Weighted Anderson clusters for the spin-(½, 1, 1) Heisenberg twisted AB₂ chain

Each cell n ∈ ℤ has spins aₙ, bₙ and cₙ of lengths ½, 1 and 1 (ħ = 1), and

H = Σₙ [aₙ·bₙ + cₙ·aₙ₊₁ + 2 (aₙ·cₙ + bₙ·aₙ₊₁)].

Bound the ground-state energy per cell, e, by sharing each coupling among its copies in a finite cluster, equally and then optimally.

Gaps and percentage ranges come from the printed, rounded bounds, and the ranges are rounded outwards (lower ends down, upper ends up).

If the translates of K add up to H, then e is at least K's lowest level. All bounds are verified and rounded outwards. On the consecutive sites a₁, b₁, c₁, a₂ (written a₁…a₂), equal shares give

K = a₁·b₁ + c₁·a₂ + 2 (a₁·c₁ + b₁·a₂).

For total spin 1, with a₁ + b₁ and a₁ + b₁ + c₁ of lengths (½, ½), (3/2, ½), (½, 3/2) or (3/2, 3/2), the matrix is [[−2/9, −4√2/9, −5√2/9, 2√10/9], [−4√2/9, −7/9, −2/9, −√5/9], [−5√2/9, −2/9, −59/18, −8√5/9], [2√10/9, −√5/9, −8√5/9, −31/18]]. The sectors of K begin at −(3 + √17)/2 ≈ −3.562 for total spin 0 (2 multiplets), −4.684 for 1 (4), −1.5 for 2 (3) and 3 for 3 (1). The lowest is a root of 2λ³ + 9λ² − 3λ − 6. So e ≥ −4.684.

On a₁…c₂, equal shares give

K = (1/2) (a₁·b₁ + a₂·b₂) + c₁·a₂ + a₁·c₁ + a₂·c₂ + 2 b₁·a₂.

The lowest sectors of K begin at −3.214 for total spin 0 (9 multiplets), −3.676 for 1 (21), −3.856 for 2 (21) and −4.0911 for 3 (13). So e ≥ −4.092.

The lowest multiplet has ⟨a₁·b₁⟩ = −0.55 and ⟨a₂·b₂⟩ = −0.43; ⟨a₁·c₁⟩ = −0.89 and ⟨a₂·c₂⟩ = −0.54. To first order, moving part of a positive coupling to a copy with a higher mean raises the level. Optimizing and rounding gives

K = −0.05 a₁·b₁ + 1.05 a₂·b₂ + c₁·a₂ + 0.05 a₁·c₁ + 1.95 a₂·c₂ + 2 b₁·a₂.

The lowest sectors of K begin at −2.928 for total spin 1, −3.375 for 2, −3.8394 for 3 and −3.833 for 4. So e ≥ −3.840.

Matrix-product states of bond dimension χ give e ≤ −3.491 (χ = 2) and −3.806 (χ = 4 to 48). For 9 of the 17 clusters tried, picked by their results, the table has the lower bound with equal shares, that level's total spin, and the bound with optimized shares. A gap is the distance to −3.806 as a fraction of |e| ≈ 3.806.

cluster | spins | states | equal shares | total spin | gap | optimized | gap | time
a₁…a₂ | 4 | 36 | −4.684 | 1 | 23% | −4.684 | 23% | 0.01 s
b₁…c₂ | 5 | 162 | −3.843 | 7/2 | 0.97% | −3.843 | 0.97% | 0.02 s
a₁…c₂ | 6 | 324 | −4.092 | 3 | 7.5% | −3.840 | 0.89% | 0.08 s
b₁…a₃ | 6 | 324 | −4.092 | 3 | 7.5% | −3.840 | 0.89% | 0.07 s
c₁…b₃ | 6 | 324 | −4.540 | 3 | 19% | −4.540 | 19% | 0.04 s
a₁…a₃ | 7 | 648 | −4.212 | 5/2 | 11% | −3.836 | 0.79% | 0.09 s
b₁…c₃ | 8 | 2916 | −3.825 | 5 | 0.50% | −3.825 | 0.50% | 0.2 s
a₁…c₃ | 9 | 5832 | −3.978 | 9/2 | 4.5% | −3.823 | 0.45% | 0.4 s
a₁…a₄ | 10 | 11664 | −4.076 | 4 | 7.1% | −3.821 | 0.39% | 1 s

So −3.821 ≤ e ≤ −3.806. The lower bound comes from the row a₁…a₄, whose shares are listed below. The cluster c₁…b₃, which cuts a₁·c₁, b₁·a₂ on the left and a₃·c₃, b₃·a₄ on the right, leaves an optimized gap of 0.734, which is 22 times the 0.034 of a₁…c₂, which cuts c₀·a₁, b₀·a₁ on the left and c₂·a₃, b₂·a₃ on the right.

On a₁…a₄, the rounded shares below, listed from left to right, prove e ≥ −3.821. At the optimum, some state of the lowest level gives all copies of a term one mean. The means are uncertified.

term | copies' means at equal shares | new shares | common mean at the optimum | trial state
aₙ·bₙ | −0.53, −0.50, −0.49 | −0.02, 0.53, 0.49 | −0.517 | −0.509
cₙ·aₙ₊₁ | −0.49, −0.50, −0.53 | 0.49, 0.53, −0.02 | −0.516 | −0.509
aₙ·cₙ | −0.90, −0.69, −0.70 | 0.02, 1.01, 0.97 | −0.697 | −0.697
bₙ·aₙ₊₁ | −0.70, −0.69, −0.90 | 0.97, 1.01, 0.02 | −0.697 | −0.697

The classical energy is −3, so fluctuations deepen it by 26.8 to 27.4%. Linear spin-wave theory gives −3.7781, above [−3.821, −3.806].

With coupling J on aₙ·cₙ and bₙ·aₙ₊₁, the cluster a₁…c₂ has these rounded best shares. The upper bounds use χ ≤ 16.

J | equal-share bound | shares of aₙ·bₙ | aₙ·cₙ | e ≥ | e ≤
0.5 | −2.046 | 0, 1 | 0, 0.5 | −1.922 | −1.903
1 | −2.642 | 0, 1 | 0, 1 | −2.5 | −2.474
3 | −5.665 | 0, 1 | 0, 3 | −5.27201 | −5.230
4 | −7.283 | 0, 1 | 0, 4 | −6.733 | −6.688